Ground-state energy of soft matter in 7 dimensions with the double-Gaussian potential exp(−r²) − 0.5 exp(−4r²)

Identical classical particles lie in 7 dimensions at mean density 1, with the pair energy v(r) = exp(−r²) − 0.5 exp(−4r²). They may coincide. Bound e₀, the infimum of the energy per particle e over all periodic configurations, with any cell and any number of particles in it.

Bounds are rounded outwards (lower ones down, upper ones up). Unless stated otherwise, gaps come from the printed bounds, and shares of the gap are rounded so that they add up.

Poisson summation gives, for any smooth and rapidly falling radial h,
e = [ĥ(0) − h(0)]/2 + ½ Σ n (v − h)(r) + ½ Σ m ĥ(k),
where n is the mean number of partners at distance r, m ≥ 0 is the Bragg intensity at |k| > 0 (1 for each reciprocal vector of a lattice), and transforms use exp(−2πik·x). The first term is Cohn and Kumar's bound if h ≤ v and ĥ ≥ 0. Numerically v̂(0) = 54.7425, and v̂ dips to −0.016 at k = 0.97, so h = v isn't allowed. The E₇* crystal has its first Bragg shell at 1.346, and putting that at the dip would take (1.346/0.97)⁷ = 9.9 particles per site.

The best trial crystal from a wider scan, and four of its rivals, with each pair on a site costing v(0) = 0.5. Both v and e use the unrounded r, and e covers all shells, with the tail bounded.
crystal | per site | first three r (n) on other sites | v(r) | e, at most
D₇⁺ | 29 | 2.14 (1856), 2.288 (2436), 3.133 (12992) | 0.0103, 0.00533, 5.47×10⁻⁵ | 23.610
D₇⁺ | 30 | 2.15 (1920), 2.299 (2520), 3.148 (13440) | 0.00981, 0.00507, 4.97×10⁻⁵ | 23.611
D₇⁺ | 28 | 2.129 (1792), 2.276 (2352), 3.117 (12544) | 0.0107, 0.00562, 6.03×10⁻⁵ | 23.614
D₇⁺ | 31 | 2.161 (1984), 2.31 (2604), 3.163 (13888) | 0.00939, 0.00482, 4.53×10⁻⁵ | 23.619
D₇⁺ | 27 | 2.118 (1728), 2.265 (2268), 3.101 (12096) | 0.0112, 0.00593, 6.67×10⁻⁵ | 23.625

A certificate of degree 3. With x = 0.4πr² and y = πk²/0.4, the transform takes x, x², x³ times e⁻ˣ to 3.5 − y, 15.75 − 9y + y², 86.625 − 74.25y + 16.5y² − y³ times 0.4^(−7/2) e⁻ʸ. So
h = (0.4994 + 0.1086x + 0.07391x² − 0.002063x³) e⁻ˣ has
ĥ = 0.4^(−7/2) (1.864875125 − 0.62061225y + 0.0398705y² + 0.002063y³) e⁻ʸ.
Interval arithmetic proves h ≤ v and ĥ ≥ 0. It's nearly tight at r = 0 (v = 0.5000, h = 0.4994), r = 2.34 (v = 0.004188, h = 0.004185) and k = 0.84 (ĥ = 0.00011). With ĥ(0) = 46.072 it gives e₀ ≥ 22.78.

Higher degrees, verified in the same way, with the best of five widths. Gaps are relative to the correlation energy, 3.761, by which the upper bound undercuts the 27.371 of uncorrelated particles. The shells (uncertified) are the first with a weight over 0.001 in the relaxed optimum, the cheapest n, m ≥ 0 that obey Poisson's formula to that degree. No configuration need have them.
degree | x/πr² | r (n) | k (m) | lower bound | gap | seconds (for that width)
3 | 0.4 | 0 (38.2), 2.342 (6379) | 0.835 (203) | 22.817 | 21% | 0.03
7 | 0.4 | 0 (30.2), 2.249 (4865), 3.351 (5.35×10⁴) | 0.841 (156), 1.251 (1642) | 23.391 | 5.8% | 0.04
15 | 0.4 | 0 (29), 2.222 (4372), 3.213 (3.23×10⁴) | 0.841 (145), 1.216 (1073) | 23.482 | 3.4% | 0.07
27 | 0.6 | 0 (28.9), 2.22 (4332), 3.204 (3.09×10⁴) | 0.841 (145), 1.213 (1034) | 23.487 | 3.3% | 0.1
Degree 41 gave no better verified bound. So 23.487 ≤ e₀ ≤ 23.610.

The gap, from unrounded values, shell by shell in the best trial state:
shell | n or m | share of gap
r = 0 | 28 | 0.2%
r = 2.14 | 1856 | 28.7%
r = 2.288 | 2436 | 13.9%
k = 0.818 | 64 | 21.8%
k = 0.874 | 84 | 28.9%
k = 1.197 | 448 | 0.9%
Farther shells supply 5.6%.

The last h also proves e₀ ≥ 23.737ρ − 0.25 at every density ρ. If no two particles are closer than r₀, h ≤ v is only needed beyond it, and degree 41 gives e ≥ 23.538 for r₀ = 0.05 and e ≥ 23.684 for r₀ = 0.1. So no configuration that keeps all particles 0.1 apart can reach e₀.